2 + 12 unequal charges on the sphere S² with the inverse-cube repulsion 1/r³

14 classical particles lie on the unit sphere in ℝ³: 2 of kind A with charge q = 1 and 12 of kind B with charge q = 2. A pair at chord distance r has the energy qq′ times 1/r³. Enclose the lowest total energy E₀.

Bounds are rounded outwards (lower ones down, upper ones up). Unless stated otherwise, gaps come from the printed bounds, and shares of the gap are rounded so that they add up.

With t = x·y = 1 − r²/2, two unit charges have f(t) = 1/(2 − 2t)^(3/2). The zonal polynomials of S² are P₁ = t, P₂ = (3t² − 1)/2, P₃ = (5t³ − 3t)/2, P₄ = (35t⁴ − 30t² + 3)/8, … By the addition theorem, Σ_ij z_i z_j P_k(t_ij) ≥ 0 for any weights z.

First take z = q. Then any h = Σ c_k P_k ≤ f with c₁, c₂, … ≥ 0 gives E₀ ≥ [676c₀ − 50h(1)]/2, as Σq = 26 and Σq² = 50. That is the Delsarte–Yudin problem for M = 338/25 ≈ 13.52 equal particles. If their low multipoles vanished, a particle's partners would have Σ t^j = M⟨t^j⟩ − 1, with the uniform average ⟨t^j⟩, that is −1, 3.5067, −1, 1.704, −1, 0.9314, … The best h of degree m touches f at the nodes t of their Gauss or Radau rule, with weights w, and proves 25 Σ w f. The table uses the unrounded t and w.
m | t (w) | f(t) | lower bound
1 | −0.080 (12.52) | 0.3151 | 98.6
2 | −1 (3.06), 0.218 (9.46) | 0.1250, 0.5109 | 130.3
3 | −0.629 (5.96), 0.419 (6.56) | 0.1701, 0.7978 | 156.1
4 | −1 (1.23), −0.409 (5.9), 0.489 (5.39) | 0.1250, 0.2115, 0.9692 | 165.69
5 | −0.873 (2.29), −0.299 (5.21), 0.508 (5.03) | 0.1380, 0.2387, 1.025 | 167.78

A single h touches f at the same t for all pairs, whatever their charges. Instead give pairs of the kinds a and b their own h_ab = c_ab + Σ G_k[a, b] P_k ≤ f. If the matrices G_k are positive semidefinite, each multipole term T_k = ½ Σ_ij q_i q_j G_k[a_i, a_j] P_k(t_ij) is nonnegative, and E is a constant plus Σ_pairs qq′(f − h_ab) + Σ T_k. A certificate of degree 4, checked in interval arithmetic, is
h_AA = 0.8911 + 1.813 P₁ + 1.73 P₂ + 1.237 P₃ + 0.553 P₄
h_AB = 0.8465 + 1.551 P₁ + 1.362 P₂ + 0.857 P₃ + 0.324 P₄
h_BB = 0.7829 + 1.327 P₁ + 1.073 P₂ + 0.594 P₃ + 0.19 P₄
The G_k pass an exact positivity test, with determinants 0.00025, 0.0012, 0.00033, 9.4×10⁻⁵. The constant is qq′c_ab for each pair, less ½q² Σ_k G_k[a, a] for each particle:
E₀ ≥ 1 × 0.8911 + 48 × 0.8465 + 264 × 0.7829 − 1 × 5.333 − 24 × 3.184 = 166.4597.

Semidefinite programs give the best certificates. The middle columns are the dual optimum's nearest shell with at least 0.05 partners, as t (partners), and are uncertified.
degree | A around A | A around B | B around B | lower bound | seconds
1 | −0.006 (1) | −0.046 (2) | −0.086 (11) | 98.6 | 0.08
2 | −1 (1) | 0.266 (1.58) | 0.208 (8.28) | 130.5 | 0.1
4 | 0.646 (0.22) | 0.568 (0.84) | 0.474 (4.78) | 166.61 | 0.2
5 | −0.822 (1) | 0.604 (0.75) | 0.491 (4.48) | 169.26 | 0.2
6 | −0.822 (1) | 0.604 (0.75) | 0.491 (4.48) | 169.26 | 0.3
10 | 0.019 (0.58) | 0.606 (0.74) | 0.496 (4.36) | 169.60 | 0.5
18 | 0.019 (0.57) | 0.606 (0.74) | 0.496 (4.36) | 169.60 | 0.9

The best of 800 numerical descents (point group C2) has its nearest pairs in these ranges (up to four in a row).
pairs | t (partners) | energy of all such pairs
A around A | 0.64 (1) | 1.604
A around B | 0.67 to 0.66 (0.33), 0.58 (0.17), 0.38 (0.17), −0.06 to −0.1 (0.33) | 30.089
B around B | 0.57 to 0.42 (4.5), 0.01 to −0.04 (0.5), −0.24 to −0.3 (2.17), −0.43 to −0.48 (1.67) | 139.478
So 169.60 ≤ E₀ ≤ 171.18. Relative to the upper bound, the gap is 2.0% with a single h of degree 5, and with matrices 42% at degree 1, 24% at 2, 2.7% at 4, 1.1% at 5, 1.1% at 6, 0.92% at 10 and 0.92% at 18.

From unrounded values, the last gap comes from f − h on BB pairs (31%), f − h on AB pairs (31%), T₂ (11%), T₄ (6%) and other terms, each no larger (21% in all). In the degree-18 certificate, the top eigenvectors of G₁, G₂, …, times the charges, weight a B 1.66, 1.53, 1.33, 1.16, 0.82 times as much as an A, against the charge ratio 2.